A parabolic quantum dot with Dresselhaus coupling in a magnetic field

An electron in the continuum plane has H = ½π² + 18r² + 0.75(σ_xπ_x − σ_yπ_y) + σ_z, with π = p + 1.75(−y, x) for a field B = 3.5, Pauli matrices σ and ħ = m = e = 1. Enclose E, the second level with J = L_z − σ_z/2 = −5/2.

Bounds, including intermediate ones, are rounded outwards (lower ones down, upper ones up). Relative gaps and percentages come from the printed numbers.

The Fock–Darwin frequencies are Ω = √(36 + 3.0625) = 6.25 and Ω ± B/2 = 8 and 4.5. With n₊ and n₋ circular quanta, L_z = n₊ − n₋ and the energy is 6.25 + 8n₊ + 4.5n₋ + σ_z. The coupling raises n₊ while turning ↓ to ↑, with the squared element (0.75·8)²(n₊ + 1)/6.25 = 5.76(n₊ + 1), and raises n₋ while turning ↑ to ↓, with 1.8225(n₋ + 1). The sector is a chain with energies aᵢ and bonds bᵢ from i to i + 1:
i | n₊, n₋, spin | aᵢ | bᵢ²
0 | 0, 2, ↑ | 16.25 | 5.4675
1 | 0, 3, ↓ | 18.75 | 5.76
2 | 1, 3, ↑ | 28.75 | 7.29
3 | 1, 4, ↓ | 31.25 | 11.52
4 | 2, 4, ↑ | 41.25 | 9.1125
5 | 2, 5, ↓ | 43.75 | 17.28
6 | 3, 5, ↑ | 53.75 | 10.935
7 | 3, 6, ↓ | 56.25 | 23.04

Cutting the chain gives upper bounds. For lower bounds, Cauchy–Schwarz trades each bond b of the tail for shifts −w and −b²/w of its two sites. If the tail then stays above ε, there are at most as many levels below ε as negative pivots dᵢ = aᵢ − ε − bᵢ²/dᵢ₊₁.

Keep 3 sites, with w alternating between 0.67 and 0.56 from b₂ on. Site 3 becomes 31.25 − 0.56 − 7.29/0.67 ≥ 19.809, and site 4 becomes 41.25 − 0.67 − 11.52/0.56 ≥ 20.008. Every two sites these rise by 9.8 and 2.2. At ε = 19.665:
  d₂ = 9.085 − 0.67 ≈ 8.415
  d₁ = −0.915 − 5.76/8.415 ≈ −1.5995
  d₀ = −3.415 + 5.4675/1.5995 ≈ 0.0033
With one negative pivot, E ≥ 19.665. The plain cut at ε = 19.699 has
  d₂ = 9.051
  d₁ = −0.949 − 5.76/9.051 ≈ −1.585394
  d₀ = −3.449 + 5.4675/1.585394 ≈ −0.00033
With two negative pivots, E ≤ 19.699.

Keep 6 sites, with w alternating between 0.52 and 0.31 from b₅ on. Site 6 becomes 53.75 − 0.31 − 17.28/0.52 ≥ 20.20923076, and site 7 becomes 56.25 − 0.52 − 10.935/0.31 ≥ 20.45580645. Every two sites these rise by 1.4 and 6.6. At ε = 19.66649635:
  d₅ = 24.08350365 − 0.52 ≈ 23.5635037
  d₄ = 21.58350365 − 9.1125/23.5635037 ≈ 21.19678272
  d₃ = 11.58350365 − 11.52/21.19678272 ≈ 11.040024946
  d₂ = 9.08350365 − 7.29/11.040024946 ≈ 8.4231790551
  d₁ = −0.91649635 − 5.76/8.4231790551 ≈ −1.60032367485
  d₀ = −3.41649635 + 5.4675/1.60032367485 ≈ 0.0000000038
With one negative pivot, E ≥ 19.66649635. The plain cut at ε = 19.66649702 has
  d₅ = 24.08350298
  d₄ = 21.58350298 − 9.1125/24.083503 ≈ 21.205131943
  d₃ = 11.58350298 − 11.52/21.205131943 ≈ 11.0402382632
  d₂ = 9.08350298 − 7.29/11.0402382632 ≈ 8.42319114377
  d₁ = −0.91649702 − 5.76/8.42319114377 ≈ −1.60032336345
  d₀ = −3.41649702 + 5.4675/1.60032336345 ≈ −0.0000000014
With two negative pivots, E ≤ 19.66649702.

In exact arithmetic, with gaps relative to the oscillator energy 6.25:
sites | first w | lower | upper | relative gap | seconds
2 | 0.69 | 19.66 | 20.16 | 0.080 | 0.04
3 | 0.67 | 19.665 | 19.699 | 0.0054 | 0.04
4 | 0.55 | 19.6664 | 19.6682 | 2.9e-4 | 0.04
5 | 0.39 | 19.666496 | 19.666527 | 5.0e-6 | 0.04
6 | 0.52 | 19.66649635 | 19.66649702 | 1.1e-7 | 0.04
8 | 0.5 | 19.66649636225 | 19.66649636235 | 1.6e-11 | 0.04

The eigenstate's weights on sites 0 to 5 are about 0.3013, 0.6433, 0.0522, 0.0031, 8.0e-5 and 1.3e-6 (uncertified). They give ⟨σ_z⟩ ≈ −0.293. Second-order perturbation theory from site 1 gives 18.75 + 5.4675/2.5 − 5.76/10 ≈ 20.361, which is above the best upper bound by 11% of 6.25.

The lowest level at six values of J:
J | without the coupling | lower | upper
3/2 | 13.25 | 12.19441 | 12.19442
1/2 | 5.25 | 4.69659 | 4.69660
−1/2 | 7.25 | 6.58086 | 6.58087
−3/2 | 11.75 | 10.61241 | 10.61242
−5/2 | 16.25 | 14.72952 | 14.72953
−7/2 | 20.75 | 18.89743 | 18.89744
Of these, J = 1/2 is the lowest. Any other J has n₊ ≥ 2 or n₋ ≥ 4, so its quanta carry at least 16. Completing squares with a share 0.2 of that energy absorbs the coupling, and leaves at least 6.25 + 0.8·16 + min(−1 − 0.72/0.2, 1 − 0.405/0.2) ≥ 14.450, so J = 1/2 is the ground state.